Quantum free energy of two coupled double wells at T = 1/3

With ħ and Boltzmann's constant 1, H = (p_x² + p_y²)/2 + V on the whole plane, and V = −x² − (1/4)xy − y² + (1/4)x⁴ + (1/4)y⁴. Bound F = −T ln Z, where Z = tr e^(−H/T).

Bounds are rounded outwards (lower ones down, upper ones up), and the gaps between them come from the printed numbers, unless stated otherwise.

Take a Gaussian state centred at (23/20, 23/20) with covariances [3/10, 0; 0, 3/10] in position and [6/7, 0; 0, 6/7] in momentum. By Wick, ⟨x⁴⟩ ≈ 4.3995, ⟨y⁴⟩ ≈ 4.3995, ⟨x²⟩ ≈ 1.6225, ⟨xy⟩ ≈ 1.3225 and ⟨y²⟩ ≈ 1.6225, so ⟨H⟩ ≈ 0.8571 + 1.0999 + 1.0999 − 1.6225 − 0.3306 − 1.6225 ≈ −0.5187. The covariances' product has eigenvalues (n + ½)² = 9/35, 9/35, and those Bose occupations give the entropy S = Σ[(n + 1)ln(n + 1) − n ln n] ≈ 0.0844. Any state has ⟨H⟩ − TS ≥ F (Gibbs–Bogoliubov), so F ≤ −0.5468.

Oscillator states |n,m⟩ of frequencies 9/5 and 9/5 about (6/5, 6/5) have ⟨H⟩ ≈ 0.11574n² + 0.11574m² + 1.6602n + 1.6602m − 0.54301, whose lowest values are −0.543, 1.233, 1.233, 3.009, 3.240, 3.240. By Peierls's inequality their Boltzmann factors sum to at most Z, so all those with n, m ≤ 17 together give F ≤ −0.5462.

From below, V = (1/6)x² − (1/4)xy + (1/6)y² − 49/18 + P with P = (1/4)(x² − 7/3)² + (1/4)(y² − 7/3)² ≥ 0. Dropping P lowers every level, and leaves a harmonic well with floor −49/18, Hessian [1/3, −1/4; −1/4, 1/3] and ω² = 1/12, 7/12. The floor plus Σ T ln(2 sinh(ω/2T)), about −2.7222 − 0.0376 + 0.3463, gives F ≥ −2.4135.

Golden–Thompson, tr e^(A+B) ≤ tr e^A e^B, puts F above its classical value: Z ≤ (T/2π) ∫e^(−V/T). The first factor is 0.05305, and interval arithmetic puts the integral at most 2142.5, so F ≥ −1.5778.

Jensen's inequality for paths about their centroid (Feynman–Hibbs) smears V with variance 1/(12T) = 1/4 into (1/4)x⁴ + (1/4)y⁴ − (5/8)x² − (1/4)xy − (5/8)y² − 13/32. The same formula then bounds Z from below, with an integral of at least 200.59, so F ≤ −0.7882.

Another split, picked for its gap in a larger basis, is V = x² − (1/4)xy + y² − 8 + P with P = (1/4)(x² − 4)² + (1/4)(y² − 4)². Now keep P, and let Π project on the harmonic well's states of few quanta. The levels of ΠHΠ bound F from above. Replacing P by the smaller PΠ(ΠPΠ)⁻¹ΠP (Bazley–Fox) bounds it from below, and changes only finitely many harmonic levels, so the rest sum exactly. Gaps are relative to the estimated mean energy above V's minimum, Δ ≈ 1.96.
quanta | states | F ≥ | F ≤ | gap/Δ | time
1 | 3 | −4.214 | −0.004 | 215% | <0.01 s
2 | 6 | −3.020 | −0.515 | 128% | <0.01 s
4 | 15 | −1.163 | −0.826 | 17% | <0.01 s
6 | 28 | −0.954 | −0.909 | 2.3% | <0.01 s
8 | 45 | −0.9354 | −0.9266 | 0.45% | <0.01 s
12 | 91 | −0.93230 | −0.93196 | 0.017% | 0.02 s
16 | 153 | −0.932197 | −0.932182 | 0.00077% | 0.06 s
22 | 276 | −0.9321923 | −0.9321920 | 1.5×10⁻⁵% | 0.2 s
With 28 states the first levels lie in [−0.73, −0.70], [−0.63, −0.54], [−0.03, 0.03], [0.05, 0.11], [0.87, 0.91], [0.92, 1.04]. With the first split, 45 states would leave an unrounded gap of 26% of Δ. That split's harmonic bound beats the first row's lower bound.

These are the bounds on F over a range of temperatures, with each simple method's parameters chosen anew.
T | harmonic: F ≥ | classical: F ≥ | 276 states | Gaussian: F ≤ | Peierls: F ≤ | Hibbs: F ≤
2/3 | −3.059 | −1.754 | [−1.407, −1.406] | −0.842 | −0.969 | −1.371
1/3 | −2.414 | −1.578 | [−0.933, −0.932] | −0.546 | −0.546 | −0.788
1/6 | −2.215 | −1.800 | [−0.783, −0.782] | −0.542 | −0.543 | −0.408
1/12 | −2.160 | −2.048 | [−0.735, −0.734] | −0.542 | −0.543 | −0.079